Certified bond orders and spin correlations of a C₁₂H₁₂ hydrocarbon with one square in the Hubbard model

The molecule is C₁₂H₁₂, with the SMILES C=CC(C=C)=CC1=CC(C=C)=C1. Its 12 carbons, numbered in that order, have one π orbital each, and the 12 bonds are 1–2–3–4–5, 6–7–8–9–10–11, 3–6, 7–12 and 9–12. The Hamiltonian is H = −t Σ hᵢⱼ + U Σ nᵢ↑nᵢ↓, where hᵢⱼ = Σσ (c†ᵢσ cⱼσ + h.c.) hops along a bond. Here t = 1 and U = 2, so energies are in units of t.

Consider the lowest state of this finite lattice model with 12 π electrons and total spin S = Sᶻ = 0, or the equal mixture if there are several. We bound its expectation values of 11 local operators X, such as h₁₂, n₈↑n₈↓ and S₁·S₂. A bond's order is ⟨hᵢⱼ⟩/2.

Bounds are rounded outwards (lower ones down, upper ones up). Ratios and percentages come from the printed numbers.

The Hückel levels are ±2.319, ±1.916, ±1.249, ±1, ±0.624 and 0 (twice), so 12 free electrons leave an open shell, with two in the two orbitals at 0. A Lanczos vector of spin 0 over 853,776 determinants shows that the lowest singlet has ⟨H⟩ ≤ −9.5480, against −8.8092 for the best determinant found, a correlation energy of 0.7388. So that singlet's ⟨X⟩ lies between the least and greatest values over all moments that obey its ceiling on ⟨H⟩, make ⟨A†B⟩ a positive semidefinite matrix, and have ⟨A†Z⟩ = 0 for Z = Σnᵢ − 12 and the total Sᶻ and S⁺. They are also invariant under spin rotations, particle–hole conjugation and the four permutations of the atoms that preserve H. A and B run over 1, cᵢσ, nᵢ, nᵢ↑nᵢ↓, cᵢ↑cᵢ↓ and the spins Sᵢ and the families below, together with adjoints, spin-rotated images and i ↔ j.

level | added | moments | ⟨H⟩ ≥ | room under the ceiling | room/correlation energy | seconds for all X
1 | nᵢ↓cᵢ↑ on the 12 atoms | 246 | −10.2319 | 0.6839 | 93% | 1.6
2 | Sᶻᵢcⱼ↑ + S⁻ᵢcⱼ↓ on the 12 bonds; Sᶻᵢcₖ↑ + S⁻ᵢcₖ↓ on the 13 pairs i, k two bonds apart | 730 | −9.6935 | 0.1455 | 20% | 9.9
3 | nᵢcⱼ↑ on the 12 bonds; c†ᵢσ cⱼσ′ and cᵢσ cⱼσ′ on the 12 bonds; c†ⱼ↓cᵢ↑cᵢ↓ on the 12 bonds | 1732 | −9.6441 | 0.0961 | 13% | 68
4 | stationarity conditions, ⟨[H, A†B]⟩ = 0, true of any eigenstate, for A and B of the form cᵢ↑ or nᵢ↓cᵢ↑ | 1732 | −9.6343 | 0.0863 | 12% | 77

Each end of each interval on ⟨X⟩ has its own verified certificate.

X | level 1 | level 2 | level 3 | level 4 | symmetry-averaged trial state
h₁₂ | [0.75, 1.95] | [1.21, 1.80] | [1.282, 1.768] | [1.417, 1.664] | 1.586
h₂₃ | [0.20, 1.37] | [0.57, 1.18] | [0.619, 1.125] | [0.743, 1.013] | 0.866
h₃₆ | [−0.08, 1.86] | [0.64, 1.59] | [0.752, 1.525] | [0.893, 1.395] | 1.191
h₆₇ | [−0.05, 1.88] | [0.61, 1.58] | [0.701, 1.501] | [0.845, 1.377] | 1.126
h₇₈ | [0.15, 1.33] | [0.54, 1.12] | [0.607, 1.072] | [0.717, 0.963] | 0.849
h₁₂ − h₇₈ | [−0.25, 1.52] | [0.29, 1.08] | [0.371, 1.018] | [0.567, 0.861] | 0.737
n₃↑n₃↓ | [0.02, 0.41] | [0.105, 0.261] | [0.117, 0.249] | [0.155, 0.222] | 0.182
n₈↑n₈↓ | [0.02, 0.27] | [0.073, 0.180] | [0.082, 0.168] | [0.103, 0.152] | 0.120
S₁·S₂ | [−0.69, 0.69] | [−0.53, −0.27] | [−0.511, −0.307] | [−0.459, −0.357] | −0.422
S₂·S₃ | [−0.67, 0.67] | [−0.28, −0.01] | [−0.247, −0.038] | [−0.195, −0.061] | −0.120
S₈·S₁₂ | [−0.72, 0.72] | [−0.04, 0.19] | [0.014, 0.176] | [0.027, 0.158] | 0.141

Level 2 proves that bond 1–2 has a higher order than 7–8. Level 3 proves that the spins on atoms 8 and 12 are ferromagnetically correlated. Subtracting level 4's intervals of h₁₂ and h₇₈ would give [0.454, 0.947], 1.68 times as wide as bounding the difference itself. Stationarity narrows the intervals by 19% for S₈·S₁₂ up to 55% for h₁₂ − h₇₈.

A worse trial state raises the ceiling. At level 3 the interval for h₇₈ then grows like this:

ceiling raised by | room | interval | width/√room
0 | 0.0961 | [0.607, 1.072] | 1.5
0.1 | 0.1961 | [0.491, 1.150] | 1.5
0.3 | 0.3961 | [0.323, 1.246] | 1.5
1 | 1.0961 | [−0.075, 1.387] | 1.4

From the first row to the third, the width goes as the room to the power 0.48, near the ½ expected if the least energy at fixed ⟨X⟩ is quadratic in ⟨X⟩.